Electrons at fillings 2/9, 4/11 and 4/5 of a Landau level that is 90% n = 1 and 10% n = 0, above a metal gate

Spin-polarized electrons on the infinite plane are confined to a Landau level that is 90% n = 1 and 10% n = 0, with ν particles per flux quantum. Lengths are in magnetic lengths ℓ, and energies in e²/ℓ. A metal plane at distance 0.8 gives each charge an opposite image. The pair potential is v(r) = 1/r − 1/√(r² + 2.56), with transform v̂(k) = 2π(1 − exp(−1.6k))/k. The level's form factor is F = 1 − (9/20)x, with x = k². We bound ε, the least interaction energy per particle less the uniform mean field, in this projected model.

Bounds are rounded outwards: lower ones and their terms down, and upper ones (the trial states' energies) up. Gaps and percentages come from the printed numbers.

The guiding centres Rⱼ have a structure factor s = ⟨|Σⱼ exp(ik·Rⱼ)|²⟩/N ≥ 0, averaged over angles and without the mean density's peak. Write x = k² and [f] = ∫s f exp(−x/2) dx. A particle has on average aₘ = 2ν − 2(−1)ᵐ + [Lₘ] ≥ 0 partners of relative angular momentum m, with Laguerre's Lₘ(x). The statistics make aₘ = 0 for even m. Pairs of holes can't be negative in number either, so aₘ ≥ 8 − 4/ν for odd m. With U = (1 − (9/20)x)² v̂/(4π), ε = ε₀ + [U]/2, where ε₀ = −½∫U exp(−x/2) dx = −0.246296, rounded down. Since s ≥ 0, any W ≤ U has [W] ≤ [U]. A certificate is a W whose moment the constraints bound from below. Interval arithmetic proves each inequality for all x > 0.

Those are the pair constraints. For three-fermion operators O, ⟨O†O + OO†⟩ ≥ 0 gives matrix conditions on the same unknowns. T2 is for a pair with odd m and a hole with angular momentum j about it, up to some m + j. Its diagonal is aₘ/4 + [ψ] ≥ 1, where ψ = 2(i!/(i + l)!) xˡ Lᵢ⁽ˡ⁾(x)² exp(−x/2), i = min(m, j) and l = |m − j|. T1 is for three particles, up to some total angular momentum, and starts with 3a₁ + a₃ ≥ 16 − 16/(3ν).

ν = 2/9.
W = 0.1498L₀ + 0.0496L₁ + 0.0923L₂ + 0.0155L₃ = 0.3072 − 0.2807x + 0.1388x²/2 − 0.0155x³/6 ≤ U

x | 0.5 | 1 | 1.9 | 4 | 7.7 | 10 | 15
U | 0.2877 | 0.1207 | 0.0068 | 0.1535 | 1.082 | 1.925 | 4.260
W | 0.1839 | 0.0933 | 0.0067 | 0.1295 | 1.081 | 1.857 | 2.993

So [W] = 0.354 − 0.6144ν + 0.0496a₁ + 0.0155a₃, and ε ≥ −0.24630 + 0.10873 = −0.13757.

ν = 4/11. Use T2 for m = 1 and j = 2, with ψ = x(2 − x)² exp(−x/2). The optimum with pair constraints alone violates it, with a₁/4 + [ψ] = 0.737.
W = 0.1011L₀ + 0.025275L₁ + 0.0729L₂ + 0.0064L₃ + 0.0179ψ = 0.205675 − 0.190275x + 0.0921x²/2 − 0.0064x³/6 + 0.0179ψ ≤ U

x | 0.5 | 1 | 2.6 | 4 | 6.3 | 9.6 | 15
U | 0.2877 | 0.1207 | 0.0083 | 0.1535 | 0.6587 | 1.766 | 4.260
W | 0.1376 | 0.0712 | 0.0081 | 0.1519 | 0.6573 | 1.761 | 4.138

So [W] ≥ 0.16150 + 0.0016a₁ + 0.0179(a₁/4 + [ψ] − 1) + 0.0064(3a₁ + a₃ − 4/3), and ε ≥ −0.24630 + 0.08075 = −0.16555.

ν = 4/5.
W = 0.157L₀ + 0.055L₁ + 0.095L₂ + 0.017L₃ = 0.324 − 0.296x + 0.146x²/2 − 0.017x³/6 ≤ U

x | 0.5 | 1 | 1.8 | 4 | 7.6 | 10 | 15
U | 0.2877 | 0.1207 | 0.0119 | 0.1535 | 1.049 | 1.925 | 4.260
W | 0.1939 | 0.0982 | 0.0112 | 0.1267 | 1.047 | 1.831 | 2.747

So [W] = 0.0576 + 0.055(a₁ − 3) + 0.017(a₃ − 3), and ε ≥ −0.246296 + 0.028800 = −0.217496.

Upper bounds come from Hartree–Fock states. Uniform occupation gives νε₀, and each density wave adds its direct energy less its exchange. One crystal that converged poorly is left out.

State | ν = 2/9 | ν = 4/11 | ν = 4/5
uniform occupation | −0.0547 | −0.0895 | −0.19703
stripes | −0.1031 (period 4.8) | −0.1364 (period 4.6) | −0.20884 (period 4.9)
triangular Wigner crystal | −0.1186 | −0.1427 | −0.21273 (of holes)
triangular crystal of 2-particle bubbles | – | −0.1348 | −0.20207 (of holes)
triangular crystal of 3-particle bubbles | – | −0.1145 | –

Optimized lower bounds follow, first from the pair constraints up to a given m, and last with one group of them left out.

Constraints | ν = 2/9 | ν = 4/11 | ν = 4/5 | Time
s ≥ 0 alone | −0.2463 | −0.2463 | −0.24630 | –
m ≤ 1 | −0.2463 | −0.2463 | −0.24630 | 0.04 s
m ≤ 3 | −0.1375 | −0.1717 | −0.21734 | 0.04 s
m ≤ 5 | −0.1305 | −0.1701 | −0.21508 | 0.04 s
m ≤ 7 | −0.1301 | −0.1701 | −0.21481 | 0.06 s
m ≤ 11 | −0.1300 | −0.1685 | −0.21481 | 0.07 s
m ≤ 15 | −0.1298 | −0.1680 | −0.21477 | 0.1 s
m ≤ 19 | −0.1297 | −0.1679 | −0.21475 | 0.2 s
pairs and T1 to 15 | −0.1297 | −0.1660 | −0.21475 | 0.3 s
pairs and T2 to 4 | −0.1297 | −0.1658 | −0.21475 | 0.2 s
pairs and T2 to 10 | −0.1292 | −0.1569 | −0.21468 | 0.4 s
pairs and T1 to 15 and T2 to 16 | −0.1275 | −0.1560 | −0.21448 | 1.0 s
m ≤ 19 without the statistics' zeros | −0.1299 | −0.1709 | −0.21477 | –
m ≤ 19 without aₘ ≥ 0 | −0.1509 | −0.1682 | −0.21475 | –
m ≤ 19 without hole pairs | – | – | −0.22175 | –

With gaps relative to the best trial state's gain over uniform occupation:
At ν = 2/9, −0.1275 ≤ ε ≤ −0.1186 (14%); T1 and T2 close 20% of the gap that pairs leave.
At ν = 4/11, −0.1560 ≤ ε ≤ −0.1427 (25%); T1 and T2 close 47% of the gap that pairs leave.
At ν = 4/5, −0.21448 ≤ ε ≤ −0.21273 (11%); T1 and T2 close 13% of the gap that pairs leave.

The first amplitudes at the relaxations' optima are uncertified, and 0 means under 0.0005.

m | 1 | 3 | 5 | 7
pseudopotential Vₘ | 0.124 | 0.0582 | 0.0215 | 0.0116
ν = 2/9: aₘ with pair constraints | 0 | 0 | 0 | 3.39
with T1 and T2 | 0 | 0 | 1.07 | 1.19
in the best trial state | 0.03 | 0.31 | 1.03 | 1.64
ν = 4/11: aₘ with pair constraints | 0.36 | 0 | 5.12 | 1.45
with T1 and T2 | 0.20 | 1.50 | 2.59 | 1.45
in the best trial state | 0.41 | 1.70 | 2.13 | 1.38
ν = 4/5: aₘ with pair constraints | 3.00 | 3.00 | 3.00 | 3.21
with T1 and T2 | 3.00 | 3.00 | 3.06 | 3.37
in the best trial state | 3.00 | 3.04 | 3.18 | 3.35